Closed-form bounds for a benzenoid C₃₄H₂₀ hydrocarbon of eight rings in the Hubbard model

The molecule is C₃₄H₂₀, with the SMILES c1ccc2cc3c(ccc4c3ccc3c5ccccc5c5ccc6ccccc6c5c43)cc2c1. Its 34 carbons, numbered in that order, have one π orbital each, and the 41 bonds are 1–2–…–31, 32–33–34, 1–34, 4–33, 6–11, 7–32, 10–31, 14–31, 15–20, 21–30 and 24–29. The Hamiltonian is H = −t Σ hᵢⱼ + U Σ nᵢ↑nᵢ↓, where hᵢⱼ = Σσ (c†ᵢσ cⱼσ + h.c.) hops along a bond. Here t = 1 and U = 1, so energies are in units of t.

We bracket E₀, the lowest energy of this finite lattice model with 34 π electrons, from the bond graph and its spectrum. Working figures are rounded, while bounds come from interval arithmetic.

Bounds are rounded outwards (lower ones down, upper ones up), and working figures to the nearest. Gaps and percentages come from the printed bounds.

The graph is bipartite, with the 17 atoms 1, 3, 5, 7, 9, 11, 13, 15, 17, 19, 21, 23, 25, 27, 29, 31 and 33 on one sublattice and 17 on the other, so by Lieb's theorem the ground state has spin 0. Its adjacency matrix A has no zero eigenvalues, and the eigenvalues are ±x, where y = x² solves y¹⁷ − 41y¹⁶ + 758y¹⁵ − … − 2500 = 0. So x = 2.62150, 2.43224, 2.21219, 2.12193, 1.79538, 1.70234, 1.50963, 1.41421, 1.36708, 1.23003, 1.18035, 1.07443, 0.88803, 0.82944, 0.74701, 0.53175 and 0.41033. Dropping the repulsion gives E₀ ≥ −2Σx ≥ −48.136.

At half filling the repulsion equals 0.5Σ(nᵢ − 1)². Give each atom all of its repulsion and half of each hop. Its d neighbours act as one orbital with hopping √d/2, so that star's lowest energy is 0.25 − √(0.0625 + d). With 20 of degree 2 and 14 of degree 3, E₀ ≥ −20×1.1862 − 14×1.5000 = −44.7240.

Langer and Mattis's bound splits H − 8.5 by spin, into two copies of Tσ + 0.25Σsᵢ(nᵢσ − ½), where Tσ is one spin's hopping and sᵢ = 2nᵢ,−σ − 1 = ±1 is conserved. With s the diagonal matrix of those signs, each is at least −½tr√(A² + 0.0625 − 0.25(As + sA)). Changing sign on one sublattice reverses only the last term, so by concavity it can be dropped:
E₀ ≥ 8.5 − tr√(A² + 0.0625) ≈ 8.5 − 2(2.6334 + 2.4451 + 2.2263 + 2.1366 + 1.8127 + 1.7206 + 1.5302 + 1.4361 + 1.3898 + 1.2552 + 1.2065 + 1.1031 + 0.9225 + 0.8663 + 0.7877 + 0.5876 + 0.4805) = −40.5804, and the certified bound is E₀ ≥ −40.581.

From above, the free determinant has double occupancy 1/4 on each atom, so E₀ ≤ 8.5 − 2Σx ≤ −39.635.

The free determinant Φ can also be mixed with Σ(nᵢ↑ − ½)(nᵢ↓ − ½)Φ. Φ's bond orders pᵢⱼ = (sign A)ᵢⱼ run from 0.444 on 14–15 to 0.771 on 8–9. Before rounding, they have Σp⁴ = 5.6876 over all pairs and Σp³ = 8.8522 over bonds. By Wick's theorem the new state has norm² v = (34 + 2×5.6876)/16 = 2.8360, and lies (48.1357 + 2×8.8522)/(4v) = 5.8040 above Φ. This two-state mixture has about −39.6357 + 2.9020 − √(2.9020² + v), and gives E₀ ≤ −40.088.

With the two-state mixture, −40.581 ≤ E₀ ≤ −40.088, a gap of 1.2% of that state's binding energy from separate atoms. Redoing the closed-form constructions at other U gives:

U | E₀ ≥ | ≤ free determinant | ≤ two-state mixture | gap to the best of these
0.25 | −46.072 | −46.010 | −46.041 | 0.067%
0.5 | −44.127 | −43.885 | −44.005 | 0.28%
2 | −34.684 | −31.135 | −32.679 | 6.1%
3 | −30.046 | −22.635 | −25.559 | 18%
4 | −26.347 | −14.135 | −18.568 | 42%